A spin-6 Bose gas with collision energies 4, 2, 6, 2, 4, 0, 5: bounds for all particle numbers

N bosons of spin f = 6 share one spatial mode, so each has 13 states. With n_F the number of pairs of total spin F = 0, 2, 4, 6, 8, 10, 12,
H = 4 n₀ + 2 n₂ + 6 n₄ + 2 n₆ + 4 n₈ + 5 n₁₂.
Bound the ground-state energy E_N for every N, and the energy per pair e = lim 2E_N/N².

Bounds are rounded outwards (lower ones down, upper ones up), and the certificate's constant and x_F terms down. Pair fractions are rounded to sum to 1.

The energy per pair is linear in the fractions x_F of pairs with each F, and any condensate bounds it from above. In one Zeeman state the x_F are squared Clebsch–Gordan coefficients, and the energies are about 5 for |6⟩, 2.609 for |5⟩, 3.403 for |4⟩, 3.040 for |3⟩, 3.742 for |2⟩, 3.350 for |1⟩ and 3.445 for |0⟩. The lowest has x = (0, 0, 0, 0, 0, 11/23, 12/23). Among all superpositions of two Zeeman states, the following have the two lowest interior minima. The state √p |5⟩ + √(1 − p) |0⟩ has at most (60/23) p² + 3.4446 (1 − p)² + 2.3436 p(1 − p), which is at most 2.053 at p = 0.613. The state √p |5⟩ + √(1 − p) |1⟩ has at most (60/23) p² + 3.3504 (1 − p)² + 3.6891 p(1 − p), which is at most 2.352 at p = 0.663. Varying all 13 amplitudes gives e ≤ 1.920, with x ≈ (0.0769, 0, 0, 0.3746, 0, 0.3760, 0.1725).

For k = 1, …, 12, the rank-k multipole's square, N + 2 Σ R_k(F) n_F with the 6j symbol R_k(F) = 13{6 6 F; 6 6 k}, isn't negative. So G_k = Σ R_k(F) x_F ≥ −1/(N − 1), which tends to 0. Minimizing over the x_F under such conditions bounds e from below. Start from e ≥ 0 at x₁₀ = 1, and each time impose the violated one that gains most. Only the closest runners-up are named, and bounds come from the unrounded minima.
1. G₃ = (−308 x₀ − 184 x₂ + 19 x₄ + 140 x₆ + 58 x₈ − 132 x₁₀ + 121 x₁₂)/308 is −3/7 there. Imposing G₃ ≥ 0 gives e ≥ 0.970, at x₆ = 33/68 and x₁₀ = 35/68. In its place, G₂ (which was −0.36) would give 0.622 and G₄ (which was −0.034) would give 0.130.
2. G₄ = (47124 x₀ + 17136 x₂ − 17297 x₄ − 12600 x₆ + 16542 x₈ − 1584 x₁₀ + 9801 x₁₂)/47124 is −5/34 there. Imposing G₄ ≥ 0 gives e ≥ 1.669, at x₆ ≈ 0.298, x₈ ≈ 0.268 and x₁₀ ≈ 0.434. In its place, G₂ (which was −0.25) would give 1.470, G₈ (which was −0.097) would give 1.413 and G₁ (which was −0.083) would give 1.171.
3. G₂ = (770 x₀ + 609 x₂ + 280 x₄ − 105 x₆ − 370 x₈ − 275 x₁₀ + 484 x₁₂)/770 is −0.32 there. Imposing G₂ ≥ 0 gives e ≥ 1.836, at x₂ ≈ 0.2371, x₆ ≈ 0.4497, x₈ ≈ 0.1158 and x₁₀ ≈ 0.1974. In its place, G₁ (which was −0.053) would give 1.711.
4. G₁ = (−42 x₀ − 39 x₂ − 32 x₄ − 21 x₆ − 6 x₈ + 13 x₁₀ + 36 x₁₂)/42 is −0.400 there. Imposing G₁ ≥ 0 gives e ≥ 1.913, at x₂ ≈ 0.1077, x₆ ≈ 0.3065, x₈ ≈ 0.0526, x₁₀ ≈ 0.3584 and x₁₂ ≈ 0.1748. In its place, G₅ (which was −0.058) would give 1.873.
5. G₈ = (49742 x₀ − 23902 x₂ + 17461 x₄ − 16485 x₆ + 18657 x₈ + 6193 x₁₀ + 121 x₁₂)/49742 is −0.089 there. Imposing G₈ ≥ 0 gives e ≥ 1.919, at x₀ ≈ 0.077, x₆ ≈ 0.375, x₁₀ ≈ 0.376 and x₁₂ ≈ 0.172.
All 12 now hold. As Σ x_F = 1,
4 x₀ + 2 x₂ + 6 x₄ + 2 x₆ + 4 x₈ + 5 x₁₂ ≥ 1.9192 + 2.46 G₃ + 3.124 G₂ + 0.171 G₁ + 1.587 G₈ + 2.3662 x₄ + 2.5478 x₈,
so for every N, 1.9192 N(N − 1) − 7.342 N ≤ 2E_N ≤ 1.920 N(N − 1). This certificate is rounded.

Before rounding, the two sides agree within 10⁻⁵, so no condensate beats the best one found by more than that, while the mean over all pair states is 41/13. Unrounded, the best condensate has, for k ≤ 8, G₁ ≈ 0, G₂ ≈ 0, G₃ ≈ 0, G₄ ≈ 0, G₅ ≈ 0, G₆ ≈ 0.37, G₇ ≈ 0, G₈ ≈ 0.

At finite N, the bounds on E_N are:
N | ≥ (same certificate) | ≥ (linear program at this N) | ≤ (diagonalization) | ≤ (condensate)
4 | −3.2 | 1.2 | 7.5 | 11.6
5 | 0.8 | 5.2 | 14.7 | 19.2
6 | 6.7 | 10.7 | 24.1 | 28.8
8 | 24.3 | 26.1 | 48.3 | 53.8
9 | 36.0 | 36.6 | 63.4 | 69.2